Contact forces on a line: energy bounds for AABB and AAABB with masses 4 : 1

Particles on a continuous line, at zero total momentum, have H = Σpᵢ²/2mᵢ − Σgᵢⱼ δ(xᵢ − xⱼ), with ħ = 1, masses m_A = 4 and m_B = 1, and couplings g_AA = 1, g_AB = 3 and g_BB = 0. Like particles are bosons. Bound the bottom E of the spectrum of AABB and AAABB, and test its stability.

Bounds given as decimals are rounded outwards (lower ones down, upper ones up), and decimal values of ε down. Percentages come from the printed numbers.

Pairs. If the kinetic energy is shared out as Σaᵢⱼpᵢⱼ², with pᵢⱼ conjugate to xᵢ − xⱼ, each attractive pair contributes at least −g²/4a. With μ the reduced mass, the naive a = 1/[2μ(N − 1)], for N particles, drops the pairs' overall motion, and Hall and Post's a = (mᵢ + mⱼ)/(2μΣm) does not. Their optimized version also mixes spectators' momenta into each pᵢⱼ (particles are numbered alphabetically). Percentages are gaps to the best upper bound, relative to its size.
For AABB, the attractive pairs AA and AB get a = (1/12, 5/24) and E ≥ −3 + 4 × (−54/5) = −231/5 (109%), or a = (1/5, 5/16) and E ≥ −5/4 + 4 × (−36/5) = −601/20 (36%). With p₁₂ = (p₁ − p₂)/2 and p₁₃ = (p₁ − p₃)/2 + (1/5)p₂ + (3/10)p₄, the shares can be a = (0.1111, 0.3858), rounded down, and E ≥ −25.58 (16%).
For AAABB, the attractive pairs AA and AB get a = (1/16, 5/32) and E ≥ 3 × (−4) + 6 × (−72/5) = −492/5 (120%), or a = (1/7, 25/112) and E ≥ 3 × (−7/4) + 6 × (−252/25) ≥ −65.73 (47%). With p₁₂ = (p₁ − p₂)/2 and p₁₄ = (p₁ − p₄)/2 + (15/88)(p₂ + p₃) + (1/4)p₅, the shares can be a = (0.08096, 0.2959), rounded down, and E ≥ −54.89 (23%).

Orderings. Cut space into the orderings of the particles, and split each contact's g into shares y and y′ for the two orderings that meet there. In one ordering, give the particles numbers u that step up by y from left to right. Completing the squares |∂ᵢΨ + 2mᵢuᵢΨ|², with Σmu shifted to 0, absorbs those shares and leaves the energy ε = −2[Σmu² − (Σmu)²/Σm], so E ≥ min ε. One choice is y = g/2. Another is Barta's, 2mᵢuᵢ = −∂ᵢ ln ψ for ψ = exp(−Σκᵢⱼ|xᵢ − xⱼ|) with κ = μg, and then ε is ψ's local energy. Mirror images are counted together.
For AABB, κ = 2 (AA), 12/5 (AB) and 0 (BB).
ordering | ε for y = g/2 | 2mu from ψ | its ε
AABB | −54/5 | −34/5, −14/5, 24/5, 24/5 | −149/5
ABAB | −261/5 | −34/5, 0, 2, 24/5 | −89/5
ABBA | −36 | −34/5, 0, 0, 34/5 | −289/25
BAAB | −53/4 | −24/5, −2, 2, 24/5 | −601/25
Halving is limited by ABAB, where u = (0, 3/2, 3, 9/2) and E ≥ −2[117/2 − 18²/10] = −261/5 (136%). Barta's choice is limited by AABB, and gives E ≥ −149/5 (35%).
For AAABB, κ = 2 (AA), 12/5 (AB) and 0 (BB).
ordering | ε for y = g/2 | 2mu from ψ | its ε
AAABB | −124/7 | −44/5, −24/5, −4/5, 36/5, 36/5 | −1612/25
AABAB | −577/7 | −44/5, −24/5, 12/5, 4, 36/5 | −1084/25
AABBA | −412/7 | −44/5, −24/5, 12/5, 12/5, 44/5 | −28
ABAAB | −2061/28 | −44/5, −12/5, 0, 4, 36/5 | −1012/25
ABABA | −153 | −44/5, −12/5, 0, 12/5, 44/5 | −628/25
BAAAB | −20 | −36/5, −4, 0, 4, 36/5 | −1396/25
Halving is limited by ABABA, where u = (0, 3/2, 3, 9/2, 6) and E ≥ −2[405/2 − 42²/14] = −153 (242%). Barta's choice is limited by AAABB, and gives E ≥ −1612/25 (44%).

Best shares. Maximizing min ε, with y + y′ ≥ g at each contact, is a convex problem, whose solution is rounded here. The last column compares its multipliers with the orderings' probabilities in the best one-term trial state, each rounded so that they add up to 1. For AABB:
ordering | y | ε | probability
AABB | 0.5, 2.34, 0 | −22.47 | 0.330 / 0.287
ABAB | 0.94, 0.66, 1.82 | −22.49 | 0.308 / 0.336
ABBA | 1.18, 0, 1.18 | −22.28 | 0.076 / 0.103
BAAB | 2.06, 0.5, 2.06 | −22.35 | 0.286 / 0.274
So E ≥ −22.49, and with six decimals in y, E ≥ −22.43 (1.3%, 0.05 s).
For AAABB:
ordering | y | ε | probability
AAABB | 0.5, 0.5, 2.98, 0 | −45.53 | 0.228 / 0.184
AABAB | 0.5, 1.61, 0.02, 2.37 | −45.78 | 0.198 / 0.199
AABBA | 0.5, 1.85, 0, 0.63 | −45.61 | 0.099 / 0.132
ABAAB | 0.27, 1.39, 0.5, 2.56 | −45.38 | 0.220 / 0.232
ABABA | 0.44, 1.15, 1.15, 0.44 | −45.74 | 0.057 / 0.077
BAAAB | 2.73, 0.5, 0.5, 2.73 | −45.74 | 0.198 / 0.176
So E ≥ −45.78, and with six decimals in y, E ≥ −45.61 (1.9%, 0.03 s).

Upper bounds. The state exp(−Σ c × gap between neighbours) is continuous if each rate c depends only on the two groups that the gap separates, and an ordering then has weight Π1/c, as does its mirror image.
For AABB, ψ has c = 34/5 (A|ABB), 24/5 (B|AAB), 48/5 (AA|BB) and 34/5 (AB|AB), and the weighted mean of its ε gives E ≤ −21.66. Rates (7.5, 4.6, 8.9, 7.6) give −22.01, and a sum of six such terms gives −22.14 (2.9 s).
For AAABB, ψ has c = 44/5 (A|AABB), 36/5 (B|AAAB), 68/5 (AA|ABB), 56/5 (AB|AAB) and 72/5 (BB|AAA), and the weighted mean of its ε gives E ≤ −43.47. Rates (10, 6.6, 14, 12, 13) give −44.55, and a sum of six such terms gives −44.75 (1.3 s).

Result. The same method bounds the fragments, whose energies are the break-up thresholds. For AABB, −22.43 ≤ E ≤ −22.14. The thresholds obey E(AAB) ≥ −11.32, E(ABB) ≥ −7.28, E(AB) + E(AB) ≥ −7.20 and E(BB) + E(AA) ≥ −1.00, so AABB is stable by at least 10. For AAABB, −45.61 ≤ E ≤ −44.75. The thresholds obey E(AAAB) ≥ −23.88, E(AABB) ≥ −22.43, E(AAB) + E(AB) ≥ −14.92 and E(ABB) + E(AA) ≥ −8.28, and the rest are no lower than the last, so AAABB is stable by at least 20.